Random isotopes in a harmonic chain: the zero-point energy

Atoms of mass 1 on the infinite chain have one displacement x each. A site has 2 neighbours. A bond costs ½K(x_i − x_j)², with K = 1. Independently, with probability 1/3, each atom has its mass multiplied by 9.
Bound the quantum ground-state energy per atom, e, with ħ = 1.

Bounds and ranges, including those in percent, are rounded outwards (lower ends down, upper ends up). Gaps and other percentages come from the printed bounds.

Let ξ = 1 or 1/9 be the factor on an atom's inverse mass, so that ξ_k = ⟨ξᵏ⟩ = 19/27, 163/243, 1459/2187, 13123/19683, 118099/177147. With D the force-constant matrix in mass-weighted coordinates, e = ½ tr √D per atom. This is 0.63658 to 0.63664 if every ξ = 1, and 0.21219 to 0.21222 if every ξ = 1/9. It is jointly concave in the ξ's and, as a trace norm, jointly convex in their square roots. By Jensen's inequality, the uniform crystal with ξ = 19/27 gives e ≤ 0.5341, and that with ξ = 49/81 = ⟨√ξ⟩² gives e ≥ 0.4951. The latter is also the energy of two pure domains, up to rounding.

At most μ₀ = 1 mode per atom can have ω > 0. The moments μ_k = tr Dᵏ per atom are sums over closed walks on the atoms. Staying has the weight 2/m, and stepping along a bond −K/m. Using one atom j times brings a factor ξ_j:
μ₁ = 2ξ₁ = 38/27
μ₂ = 4ξ₂ + 2ξ₁² = 2678/729
μ₃ = 8ξ₃ + 12ξ₁ξ₂ = 8020/729
μ₄ = 16ξ₄ + 32ξ₁ξ₃ + 18ξ₂² + 4ξ₁²ξ₂ ≈ 35.11787
μ₅ = 32ξ₅ + 80ξ₁ξ₄ + 100ξ₂ξ₃ + 20ξ₁²ξ₃ + 20ξ₁ξ₂² ≈ 116.5565

Now 2e sums ω over the modes, and μ_k sums ω²ᵏ. By Hölder's inequality, e ≤ ½√(μ₀μ₁) ≤ 0.5932 and e ≥ ½√(μ₁³/μ₂) ≥ 0.4355. Polynomials that are nonnegative for ω ≥ 0 and have no odd power beyond ω, summed over the modes, do better:
(ω − 1)²(ω − 1.5)²(ω² + 5ω + 7.75) = ω⁶ − 8ω⁴ + 36.4375ω² − 46.875ω + 17.4375 ≥ 0, so 93.75e ≤ 17.4375μ₀ + 36.4375μ₁ − 8μ₂ + μ₃, or e ≤ 0.5369.
ω(ω − 1.5)⁴(ω³ + 6ω² + 13.05ω + 10.8) = ω⁸ − 9.45ω⁶ + 35.4375ω⁴ − 79.734375ω² + 54.675ω ≥ 0, so 109.35e ≥ 79.734375μ₁ − 35.4375μ₂ + 9.45μ₃ − μ₄, or e ≥ 0.4653.

Such polynomials with n double roots need the moments up to μ_2n, and the best roots are Gauss nodes. The moments are exact, from an expansion in the fluctuations of ξ with the listed number of terms.
n | μ_2n/μ_(2n−1) | terms | e ≥ | e ≤ | gap/upper bound | seconds from n − 1 to n
2 | 3.19 | 24 | 0.471 | 0.526 | 10% | 0.001
3 | 3.41 | 64 | 0.4855 | 0.5127 | 5.3% | 0.002
4 | 3.53 | 156 | 0.4916 | 0.5085 | 3.3% | 0.002
5 | 3.60 | 356 | 0.4952 | 0.5064 | 2.2% | 0.002
6 | 3.65 | 784 | 0.4967 | 0.5052 | 1.7% | 0.004
8 | 3.71 | 3536 | 0.4989 | 0.5038 | 0.97% | 0.009
10 | 3.76 | 15104 | 0.5000 | 0.5033 | 0.66% | 0.03
12 | 3.79 | 62656 | 0.50055 | 0.50286 | 0.46% | 0.2
14 | 3.81 | 255744 | 0.50097 | 0.50266 | 0.34% | 0.8
16 | 3.82 | 1034496 | 0.50121 | 0.50253 | 0.26% | 6
In all, 0.50121 ≤ e ≤ 0.50253.

The random mixture lies 1.2% to 1.5% above two pure domains, so zero-point motion strictly favours demixing. At other probabilities, with n = 15:
probability | μ₁ | μ₂ | e ≥ | e ≤ | excess over domains
0.1 | 82/45 | 3554/675 | 0.59652 | 0.59761 | 0.3% to 0.6%
0.25 | 14/9 | 38/9 | 0.53562 | 0.53699 | 0.9% to 1.3%
0.5 | 10/9 | 214/81 | 0.43072 | 0.43238 | 1.4% to 1.9%
0.75 | 2/3 | 34/27 | 0.32242 | 0.32415 | 1.2% to 1.9%
0.9 | 0.4 | 118/225 | 0.25594 | 0.25766 | 0.5% to 1.2%